14 free fermions in a polyomino of 15 squares

· · A B C ·
· D E F G H
I J K L · ·
· M N O · ·

A to O are unit squares. Spinless fermions fill the lowest 14 levels λₙ of the continuum −∇² in their union, which has hard walls. Bound each level and the total energy. Which particle numbers close a shell?

Bounds, including those on the gaps between levels, are rounded outwards (lower ones down, upper ones up). Gaps and percentages come from the printed bounds.

With area 15, the Li–Yau bound on the sum is 2π×14²/15 ≥ 82.10. Cutting the region into rectangles, and freeing each side that isn't entirely wall, lowers every level. A rectangle's levels are π² times the sum of (half-waves/length)² along x and y:

piece | size | hard on | levels/π²
ABEFKLNO | 2×4 | bottom, top | 0 + (1/4)² = 1/16; 0 + (1/2)² = 1/4; (1/2)² + (1/4)² = 5/16; (1/2)² + (1/2)² = 1/2; 0 + (3/4)² = 9/16; (1/2)² + (3/4)² = 13/16; 0 + 1 = 1; 1 + (1/4)² = 17/16; too high: (1/2)² + 1 = 5/4
CG | 1×2 | bottom, top | 0 + (1/2)² = 1/4; 0 + 1 = 1; too high: 1 + (1/2)² = 5/4
DJM | 1×3 | bottom, top | 0 + (1/3)² = 1/9; 0 + (2/3)² = 4/9; 0 + 1 = 1; 1 + (1/3)² = 10/9; too high: 1 + (2/3)² = 13/9
H | 1×1 | right, bottom, top | too high: (1/2)² + 1 = 5/4
I | 1×1 | left, bottom, top | too high: (1/2)² + 1 = 5/4

Hard partitions raise every level:

piece | size | levels/π²
ABC | 3×1 | (1/3)² + 1 = 10/9; (2/3)² + 1 = 13/9; 1 + 1 = 2; too high: (4/3)² + 1 = 25/9
DEFJKLMNO | 3×3 | (1/3)² + (1/3)² = 2/9; (1/3)² + (2/3)² = 5/9; (2/3)² + (1/3)² = 5/9; (2/3)² + (2/3)² = 8/9; (1/3)² + 1 = 10/9; 1 + (1/3)² = 10/9; (2/3)² + 1 = 13/9; 1 + (2/3)² = 13/9; (1/3)² + (4/3)² = 17/9; (4/3)² + (1/3)² = 17/9; 1 + 1 = 2; too high: (2/3)² + (4/3)² = 20/9
GH | 2×1 | (1/2)² + 1 = 5/4; 1 + 1 = 2; too high: (3/2)² + 1 = 13/4
I | 1×1 | 1 + 1 = 2; too high: 1 + 2² = 5

Crouzeix–Raviart levels μₙ on triangles of diameter at most h give 1/λₙ ≤ 1/μₙ + (0.1893h)² (Liu). This proves λ₁₆ ≥ 18, which lets the Lehmann–Goerisch method turn 15 piecewise polynomial Ritz functions into lower bounds. Level by level, there are four lower bounds and two upper ones:

n | ≥ cut | ≥ enclosing 6×4 box | ≥ Liu | ≥ Lehmann | ≤ Ritz | ≤ partitioned
1 | 0.61 | 0.89 | 1.73 | 1.75229 | 1.75230 | 2.20
2 | 1.09 | 1.71 | 3.22 | 3.24539 | 3.24540 | 5.49
3 | 2.46 | 2.74 | 4.97 | 5.01893 | 5.01895 | 5.49
4 | 2.46 | 3.08 | 5.40 | 5.45395 | 5.45397 | 8.78
5 | 3.08 | 3.56 | 7.08 | 7.14868 | 7.14871 | 10.97
6 | 4.38 | 4.93 | 8.38 | 8.47874 | 8.47877 | 10.97
7 | 4.93 | 5.00 | 9.33 | 9.46080 | 9.46086 | 10.97
8 | 5.55 | 5.82 | 10.20 | 10.32340 | 10.32346 | 12.34
9 | 8.01 | 6.64 | 11.24 | 11.39020 | 11.39028 | 14.26
10 | 9.86 | 6.85 | 12.25 | 12.41014 | 12.41021 | 14.26
11 | 9.86 | 7.47 | 13.17 | 13.35998 | 13.36011 | 14.26
12 | 9.86 | 8.01 | 14.27 | 14.49667 | 14.49686 | 18.65
13 | 10.48 | 9.32 | 14.48 | 14.70642 | 14.70661 | 18.65
14 | 10.96 | 9.93 | 16.00 | 16.26797 | 16.26842 | 19.74

Below, bracketing sums the cut and partitioned columns, and the finer Liu row and the last row sum theirs. The other rows are separate runs. Rows with a polynomial degree use Lehmann–Goerisch and Ritz, on meshes that are plain or graded towards the re-entrant corners. Liu's totals are compared with the last upper bound.

method | size | total ≥ | total ≤ | gap/upper | time
bracketing | 5 and 4 pieces | 83 | 168 | 51% | –
Liu, h = 0.50 | 340 edges | 112.8 | – | 16% | 30 ms
Liu, h = 0.13 | 5680 edges | 131.7 | – | 1.4% | 0.4 s
degree 2 | 101 functions | no bound, as Ritz value 15 is 18.84 | 139.6 | – | 4 ms
degree 3 | 241 functions | 130.2 | 134.2 | 3.0% | 20 ms
degree 3, graded | 751 functions | 132.2 | 133.8 | 1.2% | 40 ms
degree 5, graded | 3601 functions | 133.5135 | 133.5150 | 0.0011% | 0.2 s

With λ₁₅ ≥ 17.17278, the lower bounds' mean spacing is 1.10. The widest proved gaps follow two particles (at least 1.77, or 1.6 spacings), four particles (at least 1.69, or 1.5 spacings) and 13 particles (at least 1.56, or 1.4 spacings). Even the narrowest, after twelve particles, is at least 0.20, so all 14 levels are simple.